Handy–Bessis bounds for the well x⁶ + x⁴ − 0.5x

A particle on the whole line has H = p² + V, with V = x⁶ + x⁴ − 0.5x and ħ = 2m = 1. Bound the lowest level, E₀.

Bounds, including derived ones, are rounded outwards (lower ones down, upper ones up). Widths come from the printed numbers.

The lowest state has no node, so μₜ = ∫xᵗψ dx are the moments of a positive measure. For a test function h, (H − E)h = R with
  R = −h″ + (x⁶ + x⁴ − 0.5x − E)h.
At E = E₀, ∫Rψ dx = 0. Taking h = xᵗ gives
  μₜ₊₆ + μₜ₊₄ − 0.5μₜ₊₁ − Eμₜ − t(t − 1)μₜ₋₂ = 0
With μ₀ = 1, in terms of E, μ₁, μ₂, μ₃, μ₄ and μ₅,
  μ₆ = E + 0.5μ₁ − μ₄
  μ₇ = Eμ₁ + 0.5μ₂ − μ₅
  μ₈ = 2 − E − 0.5μ₁ + Eμ₂ + 0.5μ₃ + μ₄
  μ₉ = 6μ₁ − Eμ₁ − 0.5μ₂ + Eμ₃ + 0.5μ₄ + μ₅

Their Hankel matrix must be positive. For instance,
  μ₄μ₆ − μ₅² = Eμ₄ + 0.5μ₁μ₄ − μ₄² − μ₅² ≥ 0
Where that fails, some h has R > 0, which the integral above forbids at E₀. At E = 0.9,
  h = x⁴ − x³ − 6x² + 2.7x + 11.2
  h″ = 12x² − 6x − 12
  R = x¹⁰ − x⁹ − 5x⁸ + 1.7x⁷ + 5.2x⁶ + 2.2x⁵ + 10.8x⁴ + 3.9x³ − 7.95x² − 2.03x + 1.92
R is positive, with minimum 0.22 at x ≈ 0.503. As h > 0 too, the local energy E + R/h exceeds E, and E₀ > 0.9 (Barta).
At E = 1.7,
  h = x⁶ − 10x⁴ + x³ + 38x² − x − 46
  h″ = 30x⁴ − 120x² + 6x + 76
  R = x¹² − 9x¹⁰ + x⁹ + 28x⁸ − 0.5x⁷ − 9.7x⁶ + 4x⁵ − 59.5x⁴ − 20.7x³ + 55.9x² + 18.7x + 2.2
R is positive, with minimum 0.68 at x ≈ −0.162. Here h changes sign at x ≈ −1.60 and 1.43. Kept only where h < 0, so that hR < 0, the test function is a trial state of energy below E, so E₀ < 1.7.
The table has the best bounds found as more moments are used, each with an exactly checked h. Diagonalization guides the search for E. The interval's width is relative to the first excitation energy, E₁ − E₀ ≈ 3.69.

moments up to | matrix size | E₀ | width | seconds
x⁶ | 4 | ≥ −0.2 | — | 0.01
x⁸ | 5 | ≥ −0.2 | — | 0.01
x¹⁰ | 6 | ≥ 1.03 | — | 0.02
x¹² | 7 | [1.16, 1.58] | 0.11 | 0.03
x¹⁴ | 8 | [1.17, 1.40] | 0.062 | 0.03
x¹⁶ | 9 | [1.322, 1.390] | 0.018 | 0.04
x²⁰ | 11 | [1.327, 1.3436] | 0.0045 | 0.05
x²⁴ | 13 | [1.3397, 1.3413] | 4.3×10⁻⁴ | 0.08
x²⁸ | 15 | [1.340269, 1.34045] | 4.9×10⁻⁵ | 0.1
x³² | 17 | [1.340286, 1.340320] | 9.2×10⁻⁶ | 0.2
x⁴⁰ | 21 | [1.34031347, 1.34031382] | 9.5×10⁻⁸ | 0.4

Any positive factor may multiply both the measure and the test function, which changes the recursion. With moments up to x¹², and factors scaled to the diagonalized state's size:

factor | E₀ | width
exp(−0.4x²) | [1.28, 1.68] | 0.11
exp(−x²) | [1.18, 1.41] | 0.062
exp(−2x²) | [1.291, 1.56] | 0.073
exp(−0.3x⁴) | ≤ 2.9 | —
exp(−0.7x⁴) | ≤ 1.68 | —
exp(−2x⁴) | ≤ 2.3 | —

With the factor exp(−x²),
  R = −h″ + 4xh′ + (x⁶ + x⁴ − 4x² − 0.5x + 2 − E)h
  μₜ₊₆ + μₜ₊₄ − 4μₜ₊₂ − 0.5μₜ₊₁ + [2(2t + 1) − E]μₜ − t(t − 1)μₜ₋₂ = 0
At E = 1.323,
  h = x⁸ − 4x⁶ − 1.2x⁵ − 4x⁴ + 1.5x³ + 15.2x² + 6.64x + 45.2
  h′ = 8x⁷ − 24x⁵ − 6x⁴ − 16x³ + 4.5x² + 30.4x + 6.64
  h″ = 56x⁶ − 120x⁴ − 24x³ − 48x² + 9x + 30.4
  R = x¹⁴ − 3x¹² − 1.2x¹¹ − 12x¹⁰ − 0.2x⁹ + 59.877x⁸ + 14.94x⁷ − 77.708x⁶ − 22.1724x⁵ + 36.942x⁴ + 8.8555x³ − 4.2296x² − 0.54472x + 0.2004
R is positive, with minimum 0.025 at x ≈ −0.351. Also h > 0, so E₀ > 1.323.
At E = 1.43,
  h = x⁶ + x⁵ + 5x⁴ − x³ − 9.6x² − 4.5x − 31
  h′ = 6x⁵ + 5x⁴ + 20x³ − 3x² − 19.2x − 4.5
  h″ = 30x⁴ + 20x³ + 60x² − 6x − 19.2
  R = x¹² + x¹¹ + 6x¹⁰ − 8.6x⁸ − 10x⁷ − 36.53x⁶ + 17.57x⁵ + 60.75x⁴ − 9.77x³ − 16.022x² + 0.935x + 1.53
R is positive, with minimum 0.26 at x ≈ 0.426. Here h changes sign at x ≈ ±1.65, so E₀ < 1.43.

moments up to | E₀ with this factor | width | seconds
x⁶ | ≥ −0.6 | — | 0.01
x⁸ | [1.02, 2.6] | 0.43 | 0.02
x¹⁰ | [1.04, 1.47] | 0.12 | 0.02
x¹² | [1.18, 1.41] | 0.062 | 0.02
x¹⁴ | [1.328, 1.41] | 0.022 | 0.03
x¹⁶ | [1.332, 1.355] | 0.0062 | 0.04
x²⁰ | [1.3392, 1.3413] | 5.7×10⁻⁴ | 0.06
x²⁴ | [1.34013, 1.34039] | 7.0×10⁻⁵ | 0.08
x²⁸ | [1.3403092, 1.340342] | 8.9×10⁻⁶ | 0.1
x³² | [1.3403104, 1.3403142] | 1.0×10⁻⁶ | 0.2
x⁴⁰ | [1.34031355, 1.34031359] | 1.1×10⁻⁸ | 0.3

Perturbation theory about the oscillator 4x², whose lowest state is exp(−x²), multiplies that state by 1 + h₁ + h₂ + …, with
  h₁ = (48x + 111x² − 54x⁴ − 16x⁶)/384
  h₂ = (15840x + 115515x² + 28320x³ + 89865x⁴ − 30528x⁵ − 12900x⁶ − 7680x⁷ + 16260x⁸ + 10944x¹⁰ + 1280x¹²)/1474560
Its partial sums, of the terms as rounded, compare with the best bounds on E₀ as follows.

order | energy term | sum | (sum − nearer bound)/(E₁ − E₀)
0 and 1 | 91/64 ≈ 1.4219 | 1.4219 | 0.022
2 | −2567/16384 ≈ −0.1567 | 1.2652 | −0.020
3 | ≈ 0.4365 | 1.7017 | 0.098
4 | ≈ −2.9115 | −1.2098 | −0.69
5 | ≈ 29.0270 | 27.8172 | 7.2
6 | ≈ −409.3641 | −381.5469 | −100

Let E* be the lowest level for V = x⁶ + x⁴ − 0.25x. With test functions exp(−x²) h,
  R = −h″ + 4xh′ + (x⁶ + x⁴ − 4x² − 0.25x + 2 − E)h
  μₜ₊₆ + μₜ₊₄ − 4μₜ₊₂ − 0.25μₜ₊₁ + [2(2t + 1) − E]μₜ − t(t − 1)μₜ₋₂ = 0
  μ₆ = −2 + E + 0.25μ₁ + 4μ₂ − μ₄
  μ₇ = −6μ₁ + Eμ₁ + 0.25μ₂ + 4μ₃ − μ₅
  μ₈ = 4 − E − 0.25μ₁ − 14μ₂ + Eμ₂ + 0.25μ₃ + 5μ₄
At E = 1.15,
  h = x⁶ − 20x⁴ + 100x² + 20x + 240
  h′ = 6x⁵ − 80x³ + 200x + 20
  h″ = 30x⁴ − 240x² + 200
  R = x¹² − 19x¹⁰ + 76x⁸ + 19.75x⁷ + 444.85x⁶ + 25x⁵ − 527x⁴ − 105x³ + 160x² + 37x + 4
R is positive, with minimum 1.9 at x ≈ −0.112. Also h > 0, so E* > 1.15.
At E = 1.5,
  h = x⁴ − 1.4x² − 0.3x − 5
  h′ = 4x³ − 2.8x − 0.3
  h″ = 12x² − 2.8
  R = x¹⁰ − 0.4x⁸ − 0.3x⁷ − 10.4x⁶ − 0.55x⁵ + 17.1x⁴ + 1.55x³ − 3.825x² − 0.1x + 0.3
R is positive, with minimum 0.029 at x ≈ −0.392. Here h changes sign at x ≈ −1.71 and 1.78, so E* < 1.5.
Moments up to x⁴⁰ put E* in [1.35393119, 1.35393123], and E* − E₀ in [0.01361760, 0.01361768].